Effective mass along ∇x from the ground state's density, in a body-centred cubic lattice with space group Im3̄

In the infinite continuum, H = −∇² + (∇²√ρ)/√ρ has ground state √ρ, where

ρ = 1 + 0.15 C₁ + 0.1 C₂
C₁ = cos(x + y) + cos(x − y) + cyclic
C₂ = cos(3x + y) + cos(3x − y) + cyclic

For small k along ∇x the lowest band is φ|k|². Bound φ = m/m*, which is also a mean-field condensate's superfluid fraction at this density. “+ cyclic” adds the two images, under x → y → z → x, of all the terms before it in its sum.

Bounds are rounded outwards (lower ones down, upper ones up). Percentages come from the printed numbers.

For periodic u, the state √ρ exp(iκ(x + u)) has energy κ²J, where J = ⟨ρ|∇(x + u)|²⟩ is a mean over the cell. The best u is exact to order κ², so φ = min J. Subdivision and a term-by-term estimate prove 0.19 ≤ ρ ≤ 2.5, so φ ≥ 0.19. By Cauchy–Schwarz, any conserved current also gives a lower bound. A uniform one gives φ ≥ 1/⟨1/ρ⟩ ≥ 0.88, and straight streamlines (Leggett) the mean of each line's harmonic mean, φ ≥ 0.92. At fixed x, ρ averages to 1, so no u(x) improves on φ ≤ 1.

Any u has a residual r = ∇·ρ∇(x + u), and correcting it would lower J by exactly ⟨r (−∇·ρ∇)⁻¹ r⟩. Replacing ρ there by its extremes puts the minimum between J − R/0.19 and J − R/2.5, where R = ⟨r (−∇²)⁻¹ r⟩. These 27 waves are needed, with −∇²f = tf:

wave | t | mean square
f₁ = sin x cos y | 2 | 1/4
f₂ = sin x cos z | 2 | 1/4
f₃ = sin 3x cos y | 10 | 1/4
f₄ = sin x cos 3z | 10 | 1/4
f₅ = sin 2x | 4 | 1/2
f₆ = sin 2x cos y cos z | 6 | 1/8
f₇ = sin x cos 2y cos z | 6 | 1/8
f₈ = sin x cos y cos 2z | 6 | 1/8
f₉ = sin 2x cos 2y | 8 | 1/4
f₁₀ = sin 2x cos 2z | 8 | 1/4
f₁₁ = sin 3x cos z | 10 | 1/4
f₁₂ = sin x cos 3y | 10 | 1/4
f₁₃ = sin 3x cos 2y cos z | 14 | 1/8
f₁₄ = sin 2x cos y cos 3z | 14 | 1/8
f₁₅ = sin x cos 3y cos 2z | 14 | 1/8
f₁₆ = sin 4x | 16 | 1/2
f₁₇ = sin 4x cos y cos z | 18 | 1/8
f₁₈ = sin x cos 4y cos z | 18 | 1/8
f₁₉ = sin x cos y cos 4z | 18 | 1/8
f₂₀ = sin 4x cos 2y | 20 | 1/4
f₂₁ = sin 2x cos 4z | 20 | 1/4
f₂₂ = sin 4x cos y cos 3z | 26 | 1/8
f₂₃ = sin 3x cos 4y cos z | 26 | 1/8
f₂₄ = sin x cos 3y cos 4z | 26 | 1/8
f₂₅ = sin 6x | 36 | 1/2
f₂₆ = sin 6x cos 2y | 40 | 1/4
f₂₇ = sin 2x cos 6z | 40 | 1/4

∇x·∇C₁ = −2 f₁ − 2 f₂ and ∇x·∇C₂ = −6 f₃ − 2 f₄. So u = 0 has r = −0.3 f₁ − 0.3 f₂ − 0.6 f₃ − 0.2 f₄ and R = 0.3²×(1/4)/2 + 0.3²×(1/4)/2 + 0.6²×(1/4)/10 + 0.2²×(1/4)/10 ≈ 0.03250, giving 0.828 ≤ φ ≤ 0.987, which gains nothing from below. Next vary u in f₁, f₂, f₃ and f₄.

−∇·(C₁∇f₁) = f₂ + f₅ + 3 f₆ + 3 f₇ + 2 f₉
−∇·(C₂∇f₁) = f₅ − f₇ + 3 f₁₄ + 2 f₁₆ + 5 f₁₈ + 3 f₂₀
−∇·(C₁∇f₂) = f₁ + f₅ + 3 f₆ + 3 f₈ + 2 f₁₀
−∇·(C₂∇f₂) = f₆ + f₁₂ + 3 f₁₅ + 5 f₁₇ + 3 f₂₁
−∇·(C₁∇f₃) = 3 f₅ + 7 f₆ + 4 f₉ + 9 f₁₁ + 11 f₁₃ + 6 f₁₆ + 13 f₁₇ + 7 f₂₀
−∇·(C₂∇f₃) = 7 f₁₃ + 7 f₁₄ + 13 f₂₂ + 13 f₂₃ + 9 f₂₅ + 10 f₂₆
−∇·(C₁∇f₄) = 7 f₈ + 4 f₁₀ + 11 f₁₄ + 13 f₁₉ + 7 f₂₁
−∇·(C₂∇f₄) = f₅ − 7 f₁₄ + 7 f₁₅ + 13 f₂₂ + 13 f₂₄ + 10 f₂₇

With coefficients c₁, c₂, c₃ and c₄, J = 1 + 0.15 c₁ + 0.15 c₂ + 0.3 c₃ + 0.1 c₄ + 0.5 c₁² + 0.075 c₁c₂ + 0.5 c₂² + 2.5 c₃² + 2.5 c₄². Near its minimum, u = −0.14 f₁ − 0.14 f₂ − 0.06 f₃ − 0.02 f₄ has J ≈ 0.9691 and
r = 0.001 f₁ + 0.001 f₂ + 0.085 f₅ + 0.203 f₆ + 0.049 f₇ + 0.084 f₈ + 0.078 f₉ + 0.054 f₁₀ + 0.081 f₁₁ + 0.014 f₁₂ + 0.141 f₁₃ + 0.103 f₁₄ + 0.056 f₁₅ + 0.082 f₁₆ + 0.187 f₁₇ + 0.07 f₁₈ + 0.039 f₁₉ + 0.105 f₂₀ + 0.063 f₂₁ + 0.104 f₂₂ + 0.078 f₂₃ + 0.026 f₂₄ + 0.054 f₂₅ + 0.06 f₂₆ + 0.02 f₂₇.
Then R ≈ 0.003544 (its largest parts being 25% from f₅, 24% from f₆ and 6.9% from f₁₇), so 0.950 ≤ φ ≤ 0.968. The best u has the symmetry of ∇x·∇ρ, and all such waves up to a cutoff give:

symmetrized waves in u | J ≤ | φ ≥ | φ ≤ | width/(1 − φ) | time
12 with t ≤ 10 | 0.9671 | 0.9608 | 0.9666 | 17% | 1 ms
29 with t ≤ 20 | 0.9661 | 0.9642 | 0.9660 | 5.2% | 1 ms
64 with t ≤ 36 | 0.96574 | 0.96527 | 0.96570 | 1.3% | 10 ms
143 with t ≤ 62 | 0.965620 | 0.965566 | 0.965616 | 0.15% | 3 ms
332 with t ≤ 110 | 0.9656053 | 0.9656015 | 0.9656050 | 0.010% | 31 ms
471 with t ≤ 142 | 0.9656045 | 0.9656033 | 0.9656044 | 0.0032% | 40 ms

So 1.0356207 ≤ m*/m ≤ 1.0356220. Second order in ρ − 1 gives 1 − 0.03250, which is provably too high, by about 5.5% of 1 − φ.

Changing the modulation gives:

ρ | second order | certified φ
1 + 0.075 C₁ + 0.05 C₂ | 0.9919 | [0.9918, 0.9919]
1 − 0.075 C₁ − 0.05 C₂ | 0.9919 | [0.9913, 0.9914]
1 + 0.1 C₂ | 0.9900 | [0.9898, 0.9899]
1 + 0.15 C₁ | 0.9775 | [0.9783, 0.9784]